Stability against breakup of charges (−2, −1, +2, +2) of masses (10, 1.5, 1, 1) in a plane

Four point charges move in a continuous plane, with H = Σ pᵢ²/2mᵢ + Σᵢ<ⱼ qᵢqⱼ/rᵢⱼ and ħ = 1. Particles 1 to 4 have charges −2, −1, +2, +2 and masses 10, 1.5, 1, 1. E is the bottom of the spectrum, at zero total momentum, with identical particles symmetric in space. Labels such as 13 name groups of particles. Is there a bound state, and by how much?

All bounds are rounded outwards (lower ones down, upper ones up), with T and the required −V rounded up. Percentages come from the printed numbers and, except the first trial function's, are rounded down.

By the HVZ theorem the continuum starts at the lowest breakup into two fragments. A trial energy proves binding only against lower bounds on those. A fragment with no attraction counts as 0, and a pair with attraction −g/r and ν = 1/mᵢ + 1/mⱼ has −2g²/ν. Triples are bounded below by a verified local energy (Barta) or by their pairs. Upper bounds come from Gaussians or from their own breakups. Rounded outwards:
13, 14: g = 4, ν = 1.1, energy [−29.091, −29.090]
23, 24: g = 2, ν = 5/3, energy −4.8
123, 124: [−29.200, −29.090], not shown to be below its pair 13
134: [−32.681, −32.473], at least 11% below its pair 13
234: [−4.813, −4.800], not shown to be below its pair 23

The breakups, up to symmetry, are:
fragments | their charges | energy
13 + 24 | 0, +1 | [−33.891, −33.890]
134 + 2 | +2, −1 | [−32.681, −32.473]
123 + 4 | −1, +2 | [−29.200, −29.090]
234 + 1 | +3, −2 | [−4.813, −4.800]
12 + 34 | −3, +4 | 0
The lowest is 13 + 24.

A first trial function is exp(−Σ aᵢⱼrᵢⱼ²), with a₁₃ = a₁₄ = 8.8, a₂₃ = a₂₄ = 1.1 and the rest zero. Its kinetic energy is Σaν ≈ (2 × 8.8 × 1.1 + 2 × 1.1 × 5/3) ≈ 23.0. Each ⟨1/r⟩ is √(2π/Ω), where Ω is the pair's resistance in a network of conductances aᵢⱼ: Ω₁₂ = 0.5114, Ω₁₃ = Ω₁₄ = 0.1073, Ω₂₃ = Ω₂₄ = 0.5051, Ω₃₄ = 0.2020. The potential energy is 2 × 3.505 − 8 × 7.652 − 4 × 3.527 + 4 × 5.577 ≈ −46.0. The total, about −23.0, is 32% short of −33.891.

Sums of such Gaussians, symmetrized and with every aᵢⱼ locally optimized as a random search adds terms, under a growing cap on their widths, give in ball arithmetic the upper bounds U. Margins are relative, and rounded down.
Gaussians | U | margin below −33.891 | seconds
1 | −29.6 | −12.7% | 0.02
3 | −35.6 | 5.04% | 0.06
8 | −37.6 | 10.9% | 0.2
20 | −38.278 | 12.9% | 0.9
60 | −38.398 | 13.2% | 2.4
200 | −38.408 | 13.3% | 11

U first passes −33.891 with three Gaussians. The system is bound, by at least 4.51. A separate splitting of H into triples gives E ≥ −42.75, so the binding energy is at most 8.86.

In the last trial state (⟨1/r⟩ is rounded so as to raise the energy, and ⟨r⟩ is uncertified):
pairs | qᵢqⱼ | ⟨1/r⟩ | ⟨r⟩ | ⟨r⟩ of the pair alone
12 | +2 | 4.1475 | 0.372 | –
13, 14 | −4 | 10.627 | 0.215 | 0.138
23, 24 | −2 | 4.7096 | 0.384 | 0.417
34 | +4 | 4.6857 | 0.341 | –
Its potential energy is thus V ≤ −76.816, and its kinetic energy is found to be T ≤ 32.278/m₁ + 4.2059/m₂ + 16.189/m₃ + 16.189/m₄. For other masses the same state, best dilated, gives E ≤ −V²/(4T). That proves binding if it's below each breakup whose fragments don't have opposite charges, since a 1/r tail binds any that do. For example:
change | T | E ≤ | those breakups ≥ | verdict
m₁ × 0.8 | 39.217 | −37.61 | −33.25 (13 + 24) | bound
m₁ × 1.25 | 37.765 | −39.06 | −34.43 (13 + 24) | bound
m₂ × 0.8 | 39.111 | −37.71 | −33.46 (13 + 24) | bound
m₂ × 1.25 | 37.849 | −38.97 | −34.31 (13 + 24) | bound
m₃ × 0.8 | 42.457 | −34.74 | −33.27 (14 + 23) | bound
m₃ × 1.25 | 35.172 | −41.94 | −40.36 (13 + 24) | bound
m₃ and m₄ × 0.8 | 46.505 | −31.72 | −27.88 (13 + 24) | bound
m₃ and m₄ × 1.25 | 31.935 | −46.19 | −41.02 (13 + 24) | bound
At the original masses it's enough that −V ≥ 72.160 > √(4 × 38.410 × 33.891). The repulsions add up to at most 27.04 and can only raise thresholds, so they could all be 17% stronger.